Two spin-½ fermions in a triple well, in one dimension

Two spin-½ fermions (ħ = m = 1) move in the continuum on the whole line, in the potential v(x) = −3/cosh²(x + 2.5) − 3/cosh²(x) − 3/cosh²(x − 2.5). They have the Gaussian repulsion w(r) = 4 exp(−4r²). E is the lowest singlet, and E′ the lowest triplet.

Bounds, including those on v and orbital energies, are rounded outwards (lower ones down, upper ones up). Gaps come from the printed numbers.

Cutting the line at ±7 with Neumann conditions can only lower E, and v ≥ −0.002 outside. With one or two particles out there, their repulsion dropped and the rest bounded as below, the energy is at least −2.396 − 0.002 = −2.398 or −2 × 0.002 = −0.004. So a lower bound for |x| < 7 holds on the whole line, up to −2.398.

Inside the cuts, orbitals 1 to 5 have energies of at least −2.396, −2.175, −2.000, −1.002, −0.528. Dropping w gives E ≥ −2 × 2.396 = −4.792.

A preliminary trial state gives E ≤ −4.57. Bazley's inequality w ≥ P[P(w + c)⁻¹P]⁻¹P − c holds for any projection P and shift c > 0. If P keeps the orbital products with energy under the cutoff −4.57 + c, all others stay at or above −4.57, and a finite matrix gives the bound. For the orbitals (1,1) alone, ⟨w⟩ ≈ 0.783 would become 1/2.280 − 0.3 ≈ 0.139 at c = 0.3. The cutoff −4.27 keeps (1,1), (1,2), (1,3) and (2,2), where 1/(w + 0.3) ≈ [[2.280, 0, −0.641, −0.380], [0, 2.524, 0, 0], [−0.641, 0, 2.023, 0.624], [−0.380, 0, 0.624, 2.365]]. From unrounded entries and orbital energies, H becomes [[−4.606, 0, 0.141, 0.041], [0, −4.473, 0, 0], [0.141, 0, −4.115, −0.130], [0.041, 0, −0.130, −4.185]], which gives −4.656. The best trial state's main configurations in the first eight orbitals have these uncertified weights.
orbitals | energy | in that matrix's lowest state | in the best trial state
(1,1) | −2 × 2.396 = −4.792 | 0.8926 | 0.6489
(1,3) | −2.396 − 2.000 = −4.396 | 0.0816 | 0.2005
(2,2) | −2 × 2.175 = −4.350 | 0.0258 | 0.1157
(3,3) | −2 × 2.000 = −4.000 | left out | 0.0296
(2,4) | −2.175 − 1.002 = −3.177 | left out | 0.0019
(4,4) | −2 × 1.002 = −2.004 | left out | 0.0015
(3,5) | −2.000 − 0.528 = −2.528 | left out | 0.0007
all others | – | under 0.0005 | 0.0012

Rayleigh–Ritz with walls at ±7 gives upper bounds, and gaps are relative to w's effect, 0.212.
c | cutoff | Neumann states | lower | upper | gap | time
0.3 | −4.27 | 4 | −4.66 | −4.54 | 57% | 50 ms
2 | −2.57 | 11 | −4.589 | −4.567 | 10% | 50 ms
5 | 0.43 | 55 | −4.5811 | −4.5773 | 1.8% | 60 ms
10 | 5.43 | 139 | −4.57998 | −4.57939 | 0.28% | 80 ms
30 | 25.43 | 466 | −4.5798299 | −4.5798255 | 0.0021% | 0.36 s
So −4.5798299 ≤ E ≤ −4.5798255. Removing one particle leaves one particle in [−2.39539, −2.39538], costing 2.1844355 to 2.1844499.

The same method encloses the other state.
state | bound without w (inside the cuts) | main orbitals and weight | lower | upper | minus E
lowest triplet | −4.571 | (1,2), over 99% | −4.557071 | −4.557053 | [0.0227545, 0.0227769]

Other repulsions give:
w | E | E′ − E
0.4 exp(−4r²) | [−4.72537, −4.72536] | [0.15737, 0.15739]
exp(−4r²) | [−4.66503, −4.66501] | [0.09919, 0.09922]
2 exp(−4r²) | [−4.61635, −4.61633] | [0.05377, 0.05381]
6 exp(−4r²) | [−4.56474, −4.56473] | [0.01211, 0.01216]